Grand potential of free fermions on a three-dimensional net with coordination 2, 6 and 8 at T = 1/2

The infinite net has sites A, B and C in each cell (r₁,r₂,r₃). The bonds are A–A(1,0,0), A–B, A–B(1,0,0), A–B(0,−1,0), A–B(0,0,−1), B–B(1,0,0), B–C, B–C(−1,0,0) and their translates, where a bare letter means cell 0. Spinless fermions hop with the one-particle matrix h, whose elements are −1 on every bond, with site energies 0 on A, B and 2 on C measured from the chemical potential. With Boltzmann's constant 1, bound W = 1/3 − T ln 2 − Ω, where Ω is the grand potential per site.

Bounds are rounded outwards (lower ones down, upper ones up), and the gaps between them come from the printed numbers.

Over h's eigenvalues ε, Ω = ⟨ε⟩/2 − T⟨ln 2cosh(ε/2T)⟩. So W is the mean of g(x) = (1/2) ln cosh(√x) over the spectrum of x = h². As a sum of T ln(1 + x/ν²) over Matsubara frequencies ν, g has derivatives of alternating sign. The absolute entries of h map the site weights (2, 2, 1) to (12, 14, 6), at most 7 times as much, so x ≤ 49.

Summing the squares in a row of hᵏ gives the diagonal of h²ᵏ.
At A, h²: 6×1² = 6; h⁴: 6² + 9×2² + 20×1² = 92; h⁶: 2×16² + 4×15² + 6² + 2×5² + 32×3² + 16×2² + 12×1² = 1862.
At B, h²: 8×1² = 8; h⁴: 8² + 10×2² + 16×1² = 120; h⁶: 2×17² + 2×16² + 2×15² + 2×12² + 6² + 4×5² + 30×3² + 12×2² + 28×1² = 2310.
At C, h²: 2² + 2×1² = 6; h⁴: 6² + 2² + 12×1² = 52; h⁶: 14² + 2×12² + 14×2² + 18×1² = 558; h⁸: 52² + 32² + 2×20² + 4×18² + 4×17² + 15×4² + 30×3² + 18×2² + 34×1² = 7596.

For k = 0, 1, …, the moments mₖ = ⟨xᵏ⟩ begin 1, 20/3, 88, 4730/3, 35208, 2744350/3, 26193142, 797719904. The means of (49 − x)xᵏ begin 127/3, 716/3, 8206/3, 126146/3, 2431226/3, 55893724/3.

A Gauss, Radau or Lobatto rule replaces the spectrum by a few weighted nodes with the same moments up to order K, fixing none, one or both ends of x's range as nodes. The others are the roots of a polynomial that is orthogonal under the weight which vanishes at those ends. The rule integrates a Hermite interpolant of g, whose remainder has one sign, so rules with a node at 0 give lower bounds and the others upper bounds.
K = 1: Lobatto gives (127/147) g(0) + (20/147) g(49), so W ≥ 0.429.
   Gauss gives g(20/3), so W ≤ 0.948.
K = 2: Radau gives (49/99) g(0) + (50/99) g(66/5), so W ≥ 0.742.
   Radau gives 0.9763 g(716/127) + 0.02373 g(49) ≈ 0.825 + 0.075, so W ≤ 0.900.
K = 3: Lobatto gives 0.4390 g(0) + 0.55474 g(4103/358) + 0.006303 g(49) ≈ 0 + 0.74707 + 0.01988, so W ≥ 0.766.
   Gauss, from the roots of 196x² − 4455x + 12452, gives 0.7900 g(3.264) + 0.2100 g(19.47) ≈ 0.450 + 0.391, so W ≤ 0.841.
K = 4: Radau, from the roots of 6226x² − 215940x + 1377959, gives 0.35287 g(0) + 0.57917 g(8.4303) + 0.067957 g(26.25) ≈ 0 + 0.6410 + 0.1505, so W ≥ 0.791.
   Radau, from the roots of 88251x² − 1690841x + 3830350, gives 0.7151 g(2.625) + 0.28244 g(16.534) + 0.002440 g(49) ≈ 0.3452 + 0.4764 + 0.0077, so W ≤ 0.830.
K = 5: Lobatto, from the roots of x² − 30.7023x + 175.694, gives 0.33052 g(0) + 0.56935 g(7.608) + 0.099256 g(23.09) + 0.00087852 g(49) ≈ 0 + 0.5890 + 0.2041 + 0.0028, so W ≥ 0.795.
   Gauss, from the roots of 1458741x³ − 63117820x² + 607506369x − 795622610, gives 0.55840 g(1.5505) + 0.40761 g(11.731) + 0.03399 g(29.99) ≈ 0.1764 + 0.5570 + 0.0813, so W ≤ 0.815.

Gaps are relative to the last row's midpoint, W ≈ 0.806, and some odd K are skipped.
K | W ≥ | W ≤ | gap/W
6 | 0.802 | 0.813 | 1.4%
7 | 0.8033 | 0.8088 | 0.68%
8 | 0.8051 | 0.8082 | 0.38%
10 | 0.80605 | 0.80698 | 0.12%
12 | 0.80628 | 0.80658 | 0.037%
14 | 0.806371 | 0.806461 | 0.011%
These rules and 14 exact moments took 0.3 s. The high-temperature series begins 5/3 − 11/3 + 473/27 − 8313/70 ≈ −103.2, with growing terms. Over a range of T, K = 8 gives:
T | W ≥ | W ≤
2 | 0.371647 | 0.371648
1 | 0.599455 | 0.599516
1/2 | 0.8051 | 0.8082
1/4 | 0.933 | 0.952
1/8 | 1.000 | 1.036

Now reverse the hopping's sign on the A–A(1,0,0) and A–B(1,0,0) bonds.
At A, h²: 6×1² = 6; h⁴: 6² + 20×1² = 56; h⁶: 2×11² + 2×10² + 2×7² + 15×2² + 46×1² = 646.
At B, h²: 8×1² = 8; h⁴: 8² + 16×1² = 80; h⁶: 2×11² + 4×10² + 2×9² + 9×2² + 62×1² = 902.
At C, h²: 2² + 2×1² = 6; h⁴: 6² + 12×1² = 48; h⁶: 14² + 2×10² + 8×2² + 18×1² = 446.
The moments become 1, 20/3, 184/3, 1994/3, 8008, 313870/3, …, first differing at m₂. With the same K for both models, it takes K = 3 to prove that this lowers Ω, by W ≥ 0.857 against the old bound, W ≤ 0.841.